Anticommutation bounds for the Γ model on a trivalent cage of 3 triangles, 2 quadrilaterals, 1 pentagon, 1 hexagon and 2 heptagons

With Pauli matrices X, Y, Z on 14 sites, H is the sum of
−YᵢZⱼ − ZᵢYⱼ on i–j = 1–3, 2–14, 4–5, 6–7, 8–9, 10–11, 12–13
−XᵢZⱼ − ZᵢXⱼ on i–j = 1–2, 3–4, 5–6, 7–8, 9–10, 11–12, 13–14
−XᵢYⱼ − YᵢXⱼ on i–j = 1–5, 2–3, 4–7, 6–12, 8–10, 9–14, 11–13
Bound its lowest eigenvalue E₀.

Bounds, including those on the stars' eigenvalues, are rounded outwards (lower ones down, upper ones up). Percentages come from the printed bounds.

The 42 terms alone give E₀ ≥ −42×1 = −42. If strings P anticommute in pairs, (Σ cP)² = Σ c². Split H into such groups, and add up their minima:
  −Y₁Z₃ − X₃Z₄ − X₂Y₃ ≥ −√3
  −Z₁Y₃ − X₁Z₂ − Y₁X₅ ≥ −√3
  −Y₂Z₁₄ − Z₁₃X₁₄ − X₉Y₁₄ ≥ −√3
  −Z₂Y₁₄ − Z₁X₂ − Y₂X₃ ≥ −√3
  −Y₄Z₅ − X₅Z₆ − X₁Y₅ ≥ −√3
  −Z₄Y₅ − Z₃X₄ − Y₄X₇ ≥ −√3
  −Y₆Z₇ − X₇Z₈ − X₄Y₇ ≥ −√3
  −Z₆Y₇ − Z₅X₆ − Y₆X₁₂ ≥ −√3
  −Y₈Z₉ − X₉Z₁₀ − Y₉X₁₄ ≥ −√3
  −Z₈Y₉ − Z₇X₈ − Y₈X₁₀ ≥ −√3
  −Y₁₀Z₁₁ − X₁₁Z₁₂ − Y₁₁X₁₃ ≥ −√3
  −Z₁₀Y₁₁ − Z₉X₁₀ − X₈Y₁₀ ≥ −√3
  −Y₁₂Z₁₃ − X₁₃Z₁₄ − X₁₁Y₁₃ ≥ −√3
  −Z₁₂Y₁₃ − Z₁₁X₁₂ − X₆Y₁₂ ≥ −√3
So E₀ ≥ −14×√3 ≥ −24.249.

Or split H into stars, each with half of each of one site's bonds. Their lowest eigenvalues are at least −1.708 for {1…14}, so E₀ ≥ −23.912.

From above, take a stabilizer state with Y₁Z₃ = Y₂Z₁₄ = Z₂Y₁₄ = Z₆Y₇ = Y₈Z₉ = Z₈Y₉ = Y₁₀Z₁₁ = Z₁₀Y₁₁ = Y₁₂Z₁₃ = Z₁₂Y₁₃ = Z₃X₄ = X₅Z₆ = Y₁X₅ = +1. Then X₄Y₇ = Y₁Z₃·Z₆Y₇·Z₃X₄·X₅Z₆·Y₁X₅ = +1. The other 28 terms average 0, as each anticommutes with one of these (Z₁Y₃ with Z₃X₄, Y₄Z₅ with Z₃X₄, Z₄Y₅ with Z₃X₄, Y₆Z₇ with X₅Z₆, X₁Z₂ with Y₁Z₃, Z₁X₂ with Y₁Z₃, X₃Z₄ with Y₁Z₃, Z₅X₆ with Z₆Y₇, …). So E₀ ≤ −14×1 = −14.

A Lanczos vector on 16,384 states certifies E₀ ≤ −21.10480. Relative to that upper bound, the groups are 15% off, the stars 13% and the stabilizer state 34%. A moment bound minimizes ⟨H⟩ requiring only ⟨O†O⟩ ≥ 0, for O in the span of 1 and:
  the 42 single Paulis (819 moments after symmetry, 0.2 s): E₀ ≥ −41.511, 96.7% off
  the 42 terms, knowing only which anticommute (Lovász): E₀ ≥ −24.249, 15% off
  the terms, with their true products (768 moments, 0.2 s): E₀ ≥ −24.196, 15% off

Uncertified means of each type of term:
term | Lovász | last relaxation | a ground state
YZ | 0.577 | 0.570 | 0.555
ZY | 0.577 | 0.582 | 0.563
XZ | 0.577 | 0.569 | 0.459
ZX | 0.577 | 0.584 | 0.490
XY | 0.577 | 0.582 | 0.480
YX | 0.577 | 0.570 | 0.468